Sums of squares for the gap of a 4-state chain with a matrix-product ground state

On an infinite chain with the states |0⟩, |1⟩, |2⟩, |3⟩, Ω has amplitudes ⋯A(s₁)A(s₂)⋯, where
A(0) = [[0,0], [2,2]]
A(1) = [[3,1], [0,0]]
A(2) = [[1,−2], [−1,0]]
A(3) = [[0,0], [2,0]]
In H = Σhᵢ, each h projects 2 adjacent sites on the kernel of their density matrix in Ω. Bound the bulk gap Δ.

All bounds are rounded outwards (lower ones down, upper ones up). The percentage width comes from the printed bounds, as does the percentage after “at least”, which is rounded down.

The entries of A(s₁)A(s₂) give the 2-site states that occur in Ω:
(1,1): 2|10⟩ + 9|11⟩ + 2|12⟩ + 2|13⟩ − 4|20⟩ + 3|21⟩ + 3|22⟩ − 4|23⟩
(1,2): 2|10⟩ + 3|11⟩ − 6|12⟩ − 4|20⟩ + |21⟩ − 2|22⟩
(2,1): 4|00⟩ + 6|01⟩ + 4|03⟩ − 3|21⟩ − |22⟩ + 6|31⟩ + 2|32⟩
(2,2): 4|00⟩ + 2|01⟩ − 4|02⟩ − |21⟩ + 2|22⟩ + 2|31⟩ − 4|32⟩
They span 4 of 16 dimensions. Products of length 1 span all 2×2 matrices and 2 sites have exactly 4 zero-energy states. So on any longer stretch those differ only by their end indices, and Ω is the infinite chain's only one. The range of h, split into the parts P that it does not mix, is the orthogonal complement, spanned by these vectors:
P₁: |30⟩
P₂: |33⟩
P₃: |01⟩ − |31⟩; |00⟩ + |02⟩ − |03⟩; 2|10⟩ + |20⟩; 2|13⟩ + |23⟩; |00⟩ − |01⟩ + 2|03⟩ − |31⟩; |01⟩ − |10⟩ + 2|21⟩ + |23⟩; |10⟩ + |12⟩ − |20⟩ + 2|23⟩; |10⟩ + |12⟩ + |13⟩ − 2|22⟩ − |32⟩; 2|02⟩ + |03⟩ − 2|32⟩; |01⟩ − 2|11⟩ − |20⟩ + 2|21⟩ − 2|23⟩

The transfer map E(X) = ΣA(s)XA(s)ᵀ is [[10,1,1,5], [−1,0,2,0], [−1,2,0,0], [9,4,4,4]] on X₁₁,X₁₂,X₂₁,X₂₂. From (x + 2)(x + 1)(x − 3)(x − 14) = 0 its top eigenvalue is λ = 14, with left eigenvector L = [[4,1], [1,2]] and right R = [[12,−1], [−1,10]]. The next in modulus is 3, so the correlation length is 0.649.

One site has density matrix [[160,84,−58,88], [84,448,49,70], [−58,49,220,−20], [88,70,−20,96]]/924. A single mode Σₓe^(ikx)(Oₓ − ⟨O⟩)Ω is orthogonal to Ω, so Δ is at most its energy f/S, where f and S are the Fourier sums over all x of ⟨O₀†HOₓ⟩ and of the connected Cₓ = ⟨O₀†Oₓ⟩. Cₓ and S come from unrounded values. The 9 best distinct bounds from the |s⟩⟨t|, with k the best multiple of π/2 or π/3 for each O:
O | ⟨O⟩ | C₀, C₁, C₂ | f | k | S | Δ ≤
|0⟩⟨0| | 40/231 | 0.143, 0.0195, 0.00182 | 0.186 + 0.0303 cos k | 0 | 0.187 | 1.16
|0⟩⟨3| | 2/21 | 460/4851, −4/441, 2/3087 | 0.142 − 0.0119 cos k | π | 0.114 | 1.35
|1⟩⟨0| | 1/11 | 419/2541, 4/847, 45/11858 | 0.218 + 0.0139 cos k | π | 0.163 | 1.26
|1⟩⟨1| | 16/33 | 272/1089, 584/7623, −0.00502 | 0.323 + 0.177 cos k | π/2 | 0.260 | 1.25
|1⟩⟨2| | 7/132 | 0.235, 0.00368, 0.0154 | 0.289 − 0.00412 cos k | 0 | 0.278 | 1.03
|1⟩⟨3| | 5/66 | 0.0982, 0.00508, −0.00342 | 0.122 + 0.0129 cos k | π/2 | 0.105 | 1.17
|2⟩⟨1| | 7/132 | 0.482, 0.00368, 0.0154 | 0.513 − 0.0315 cos k | 0 | 0.524 | 0.919
|2⟩⟨2| | 5/21 | 80/441, −8/693, 4/4851 | 0.210 − 0.0102 cos k | π | 0.206 | 1.07
|2⟩⟨3| | −5/231 | 0.103, −0.00913, 0.000547 | 0.166 − 0.00966 cos k | π | 0.123 | 1.43
Optimizing a plane wave of one tensor B that replaces the A's on 1, 2, 3, 4 sites (12, 48, 192, 768 parameters, 3 s) gives Δ ≤ 0.47760, 0.47733, 0.47733, 0.47733 at k = 0.

Lower bounds. Let εₘ be the least nonzero level of m consecutive terms with open ends. Terms more than 1 apart commute, so their products are ≥ 0, and ‖h‖ ≤ 1. Squaring the block and adding its translates, as Knabe did, then gives Δ ≥ (mεₘ − 1)/(m − 1). Gosset and Mozgunov's weights j(m + 1 − j) on the terms give (25/18)(ε₃ − 3/10) at m = 3. More flexibly, a semidefinite program makes Σᵢⱼhᵢhⱼ/(m − |i − j|) − γΣhᵢ/m + Y⊗1 − 1⊗Y ≥ 0 on the block, where Y acts on the excited states of m − 1 terms, within each class of strings that they connect. Over all translates Y cancels and only distant products are missing, so H² ≥ γH and Δ ≥ γ.
m | largest matrix | εₘ ≥ | Knabe | Gosset–Mozgunov | unknowns in Y | γ | seconds
2 | 62 | 0.5303 | 0.0606 | 0.0606 | 57 | 0.4729 | 0.05
3 | 254 | 0.5268 | 0.2902 | 0.315 | 1713 | 0.47702 | 4

What mattered at m = 3. Each version of that inequality is limited by a worst block state (uncertified), whose products at distance 0, 1, … add up to about the best γ, in units of its energy. With Y = 0 it has 24, 50, 26% of its energy on successive terms, whereas Y forces equal shares.
version | % of its energy in the leading parts of h | products by distance | γ
Y = 0 | P₃: 94, P₁: 3, P₂: 3 | 1.000, −0.710, 0.0003 | 0.2904
no products beyond distance 1 | P₃: 95, P₁: 3, P₂: 2 | 1.000, −0.526 | 0.4744
full | P₃: 95, P₁: 3, P₂: 2 | 1.000, −0.524, 0.001 | 0.47702
The best trial state puts 3, 2, 95% of its energy in P₁, P₂, P₃.

So 0.47702 ≤ Δ ≤ 0.47733, a width of 0.065% of the upper bound. The level ε₃ exceeds Δ by at least 10%. A ring of 7 sites has gap 0.47733 (uncertified).